Chiral 3-state clock chain, with J₁, J₂, J₃, D₁ and D₂

An infinite chain has angles φ that are multiples of 120°. The energy is the sum over i of w = J₁·2cos(φᵢ − φᵢ₋₁) + J₂·2cos(φᵢ − φᵢ₋₂) + J₃·2cos(φᵢ − φᵢ₋₃) + D₁·2cos(φᵢ − φᵢ₋₁ − 120°) + D₂·2cos(φᵢ − φᵢ₋₂ − 120°). Bound the least energy per site, E₀, over all sequences, for (J₁, J₂, J₃, D₁, D₂) = (3, 1, −3, 4, 5), (−3, 1, 1, −2, 1) and (−3, −4, 5, 5, 1).

Only the turns φᵢ − φᵢ₋₁ matter. Write each as a digit, in units of 120°. A sequence is a walk v → v′ on 9 states, the last two symbols, and w(x) is the cost of appending x. For any function u, u(v′) − u(v) telescopes, so E₀ ≥ min [w + u(v′) − u(v)] over all steps. Any cycle's mean cost is an upper bound, and the best u reaches the minimum mean cycle.

For (3, 1, −3, 4, 5), no step is cheaper than appending 2 to 10, so E₀ ≥ −3 − 1 − 6 − 4 − 5 = −19. Let fₖ(v) = min [w + fₖ₋₁(v′)], with f₀ = 0, be the least cost of k steps from v.

v | w(0) | w(1) | w(2) | f₁ | f₂ | f₃ | f₄
00 | −7 | 17 | −10 | −10 | −17 | −24 | −31
01 | 14 | 2 | −16 | −16 | −26 | −36 | −40
02 | −1 | −4 | 5 | −4 | −11 | −21 | −31
10 | 2 | 17 | −19 | −19 | −23 | −30 | −40
11 | 14 | −7 | −7 | −7 | −17 | −27 | −34
12 | −10 | 5 | 5 | −10 | −20 | −24 | −31
20 | 2 | 8 | −10 | −10 | −14 | −21 | −31
21 | 5 | 2 | −7 | −7 | −17 | −27 | −31
22 | −1 | 5 | −4 | −4 | −11 | −15 | −22

Cutting the walk into free pieces of k steps gives E₀ ≥ min fₖ/k = −19, −13, −12, −10. Karp's algorithm finds the cycle (0212), which gives E₀ ≤ −31/4, leaving gaps of 48%, 23%, 18%, 9.7%. Gaps are relative to the full range of the energy per site, from the minimum to the maximum mean cycle, 93/4. Take u = min [fₖ + (31/4)k] over k = 0 to 4. Then no excess Δ = w + u(v′) − u(v) + 31/4 is negative:

v | u | Δ(0) | Δ(1) | Δ(2)
00 | −9/4 | 3/4 | 57/4 | 0
01 | −51/4 | 93/4 | 75/4 | 0
02 | 0 | 9/2 | 0 | 51/4
10 | −45/4 | 75/4 | 93/4 | 0
11 | −15/4 | 57/4 | 3/4 | 0
12 | −9/2 | 0 | 27/2 | 69/4
20 | −9/4 | 39/4 | 21/4 | 0
21 | −15/4 | 21/4 | 39/4 | 0
22 | 0 | 9/2 | 9 | 15/4

Δ vanishes along 12 → 20 → 02 → 21 → 12, which repeats (0212), so E₀ = (2J₂ + 2J₃ − J₁ − D₁ − 4D₂)/4 = −31/4. No other cycle ties. A cheapest fault, …(0212) 020212 (0212)…, pays 9/2 on 02 → 20. Now vary D₁ alone. As E₀ is concave, certificates at the crossings and limits (not shown) prove the whole table.

a ground state | E₀ | range
(1) | 2D₁ − 15 | D₁ ≤ 11/3
(0212) | (−27 − D₁)/4 | 11/3 ≤ D₁ ≤ 5
(0) | −3 − D₁ | D₁ ≥ 5

For (−3, 1, 1, −2, 1), no step is cheaper than appending 0 to 02, so E₀ ≥ −6 − 1 − 1 + 2 − 1 = −7.

v | w(0) | w(1) | w(2) | f₁ | f₂ | f₃ | f₄
00 | −1 | −1 | 2 | −1 | −5 | −9 | −13
01 | −4 | −4 | 8 | −4 | −8 | −12 | −13
02 | −7 | 2 | 5 | −7 | −11 | −12 | −16
10 | −4 | −1 | 5 | −4 | −5 | −9 | −13
11 | −4 | −1 | 5 | −4 | −8 | −9 | −13
12 | −4 | −1 | 5 | −4 | −8 | −9 | −13
20 | −4 | 2 | 2 | −4 | −5 | −9 | −13
21 | −1 | −4 | 5 | −4 | −8 | −12 | −13
22 | −7 | −1 | 8 | −7 | −11 | −12 | −16

So E₀ ≥ min fₖ/k = −7, −11/2, −4, −4. Karp's algorithm finds the cycle (0011), which gives E₀ ≤ −13/4, leaving gaps of 33%, 20%, 6.7%, 6.7%. Gaps are relative to the full range, 45/4. Take u = min [fₖ + (13/4)k] over k = 0 to 4. Then no excess Δ = w + u(v′) − u(v) + 13/4 is negative:

v | u | Δ(0) | Δ(1) | Δ(2)
00 | 0 | 9/4 | 0 | 3/4
01 | −9/4 | 3/4 | 0 | 12
02 | −9/2 | 0 | 15/2 | 33/4
10 | −3/4 | 0 | 3/4 | 9/2
11 | −3/2 | 0 | 9/4 | 33/4
12 | −3/2 | 0 | 3/2 | 21/4
20 | −3/4 | 0 | 15/4 | 3/2
21 | −9/4 | 15/4 | 0 | 9
22 | −9/2 | 0 | 9/2 | 45/4

Δ vanishes along 11 → 10 → 00 → 01 → 11, which repeats (0011), so E₀ = (2J₁ − J₂ − 4J₃ + 2D₁ + 2D₂)/4 = −13/4. No other cycle ties. A cheapest fault, …(0011) 011 (0011)…, pays 3/4 on 10 → 01. Now vary D₁ alone.

a ground state | E₀ | range
(1) | 3 + 2D₁ | D₁ ≤ −4
(011) | D₁ − 1 | −4 ≤ D₁ ≤ −5/2
(0011) | (2D₁ − 9)/4 | −5/2 ≤ D₁ ≤ −11/6
(002) | −5 − D₁ | D₁ ≥ −11/6

For (−3, −4, 5, 5, 1), no step is cheaper than appending 0 to 10, so E₀ ≥ −6 − 8 − 5 − 5 − 1 = −25.

v | w(0) | w(1) | w(2) | f₁ | f₂ | f₃ | f₄
00 | −10 | 14 | −4 | −10 | −20 | −42 | −52
01 | −10 | 11 | −1 | −10 | −35 | −45 | −55
02 | −13 | 14 | −1 | −13 | −38 | −48 | −58
10 | −25 | 14 | 11 | −25 | −35 | −45 | −67
11 | −10 | 26 | −16 | −16 | −35 | −45 | −55
12 | 2 | −1 | −1 | −1 | −23 | −39 | −49
20 | −25 | 29 | −4 | −25 | −35 | −45 | −67
21 | 5 | 11 | −16 | −16 | −20 | −39 | −55
22 | −13 | −1 | 14 | −13 | −38 | −48 | −58

So E₀ ≥ min fₖ/k = −25, −19, −16, −67/4. Karp's algorithm finds the cycle (002), which gives E₀ ≤ −14, leaving gaps of 28%, 13%, 5.0%, 6.9%. Gaps are relative to the full range, 40. Take u = min [fₖ + 14k] over k = 0 to 4. Then no excess Δ = w + u(v′) − u(v) + 14 is negative:

v | u | Δ(0) | Δ(1) | Δ(2)
00 | 0 | 4 | 21 | 0
01 | −7 | 0 | 25 | 20
02 | −10 | 0 | 36 | 13
10 | −11 | 0 | 32 | 26
11 | −7 | 0 | 40 | 5
12 | 0 | 5 | 11 | 3
20 | −11 | 0 | 47 | 11
21 | −2 | 10 | 20 | 0
22 | −10 | 0 | 21 | 28

Δ vanishes along 02 → 20 → 00 → 02, which repeats (002), so E₀ = J₁ − J₃ − D₁ − D₂ = −14. No other cycle ties. A cheapest fault, …(002) 0002 (002)…, pays 4 on 00 → 00. Now vary D₁ alone.

a ground state | E₀ | range
(1) | 16 + 2D₁ | D₁ ≤ −23
(112) | D₁ − 7 | −23 ≤ D₁ ≤ −8
(12) | (D₁ − 22)/2 | −8 ≤ D₁ ≤ 4/3
(002) | −9 − D₁ | D₁ ≥ 4/3